Jaynes–Cummings–Hubbard model on the Lieb lattice at filling 1

Each site of the infinite Lieb lattice (A sites at the corners of squares and B sites on their edges) holds any number of photons a, and one two-level atom with lowering operator σ, so that n = a†a + σ†σ counts excitations. An A site (1/3 of all) has 4 neighbours, and a B site has 2 neighbours.
H = −Σ_⟨ij⟩ K_ij + Σ u_i, with K_ij = a_i†a_j + h.c. and u = −16(a†σ + σ†a).
Bound e, the lowest energy per site at mean density ⟨n⟩ = 1.

Bounds and percentage ranges are rounded outwards (lower ends down, upper ends up). Gaps and other percentages come from the printed numbers.

Anderson's bound writes H as a sum of overlapping cluster Hamiltonians h, each at least its lowest level. A chemical potential handles the density: replacing u by v = u + 11n shifts e by 11. Each h conserves N = Σ n, so small N can be diagonalized (levels at or near the minimum are rounded down, to certified floors). For the tail of large N, h is bounded by a sum of one-site floors, since ±K_ij ≤ n_i + n_j, and a tangent to the lower polariton, −16√n, gives u ≥ −12 − (16/3)n.
A bond, from A to B, has h = −K₁₂ + ¼v₁ + ½v₂. For N = 0…5 the lowest levels are 0, −2.701, −4.1359, −3.911, −3.294, −2.44, and none is below −1.422 from there to N = 11. For whole n the floor is (5/12)n − 3 ≥ 0.41n − 3 on A and (11/6)n − 6 ≥ 0.41n − 6 on B, so h ≥ 0.41N − 9, which is at least −4.08 from N = 12 on. So e ≥ −11 + 4/3 × (−4.1359) ≥ −16.515.

For the star of bonds around an A site, let h be 0.82u + 11.16n at the centre, plus the mean of 1.2u + 18.42n − 2.88K over its 4 neighbours. For N = 0…9 the lowest levels are 0, −2.259, −2.826, −3.211, −3.417, −3.398, −1.882, −0.094, 1.882, 4.009. For whole n the floor is (293/75)n − 9.84 ≥ 2.1n − 9.84 on the centre and 2.285n − 3.6 ≥ 2.1n − 3.6 on each of 4 tips, so h ≥ 2.1N − 24.24, which is at least −3.24 from N = 10 on.
For the star of bonds around a B site, let h be 0.4u + 4.86n at the centre, plus the mean of 0.09u + 1.455n − 0.56K over its 2 neighbours. For N = 0…6 the lowest levels are 0, −1.578, −1.643, −1.65, −1.394, −1.083, −0.733, and none is below −0.354 from there to N = 21. For whole n the floor is (13/6)n − 4.8 ≥ 0.195n − 4.8 on the centre and 0.2075n − 0.54 ≥ 0.195n − 0.54 on each of 2 tips, so h ≥ 0.195N − 5.88, which is at least −1.59 from N = 22 on.
The stars add up to H with u replaced by u + 14.07n, so e ≥ −14.07 + 1/3 × (−3.417) + 2/3 × (−1.65) ≥ −16.309.

Trial states bound e from above. The best Gutzwiller product of one-site states that was found has probabilities P(0), P(1), … ≈ 0.043, 0.912, 0.044, 0.001, <0.001, … with |⟨a⟩| = 0.39 and |⟨σ⟩| = 0.24 on A, and 0.024, 0.954, 0.022, <0.001, … with |⟨a⟩| = 0.29 and |⟨σ⟩| = 0.18 on B. From its unrounded amplitudes, on-site energy −15.7148 and hopping −0.3005 give e ≤ −16.015. Products of clusters of 2 and 1 sites, holding 1/4 of the bonds, give −16.055. Those of 4 sites, holding 9/16 of the bonds, give −16.118. A pair gas starts from n = 1 everywhere, each site in its lowest state, with energy −16. Exciting a bond to the normalized first-order correction to its two sites costs Δ = 160/17, with matrix element τ = 1.213. Let ψ be the square root of a distribution that excites disjoint bonds with weight y² each, y = 0.12. As ψ ≥ 0 and no off-diagonal element of H is positive, other hops can be dropped, and a bond that is excited with probability w adds at most w(Δ − 2τ/y). The monomer–dimer recursion gives w ≥ 0.01344. With 4/3 bonds per site that adds at most −0.193, so e ≤ −16.193.

In the table, a cluster's bonds first have equal weights within a class, each with its share of its ends. Then each u, n and bond gets its own weight. The chemical potential is optimized for every entry. Sectors up to the listed N (lower for a row's smaller clusters) are certified one by one, on symmetric states, which hold the lowest level by Perron–Frobenius. An asterisk means that the tail's floor is reached, so a higher N could do better. Gaps from the reweighted bounds to −16.193 are relative to T = 0.362, the size of the retained hopping energy in the pair gas.
clusters | sites | N ≤ | states in the largest sector | e ≥ (equal) | e ≥ (reweighted) | gap | seconds
bonds | 2 | 18 | 72 | −16.515 | −16.515 | 89% | 0.1
pairs of adjacent bonds | 3, 3 | 39 | 3082 | −16.387 | −16.354 | 44% | 6
stars | 5, 3 | 30 | 54806 | −16.324 | −16.303* | 30% | 19

For the stars, leaving the weights of n, of u or of the bonds unoptimized gives −16.316, −16.323 or −16.304. With all weights free, also making equivalent sites agree on every P(n) up to n = 4 gives −16.297. Thus −16.297 ≤ e ≤ −16.193, and the Gutzwiller bound is too high by 49% to 78% of T.

With the hopping scaled by s, using reweighted bonds:
s | e ≥ | Gutzwiller e ≤
1/4 | −16.035 | −16.000
1/2 | −16.136 | −16.000
3/4 | −16.299 | −16.000
5/4 | −16.775 | −16.160
3/2 | −17.074 | −16.407
2 | −17.778 (limited by the tail) | −17.082
As e is concave in s, the true hopping energy at s = 1 is at least (−17.778 + 16.193)/1 = −1.585 and at most (−16.193 + 16.035)/0.75 < −0.210.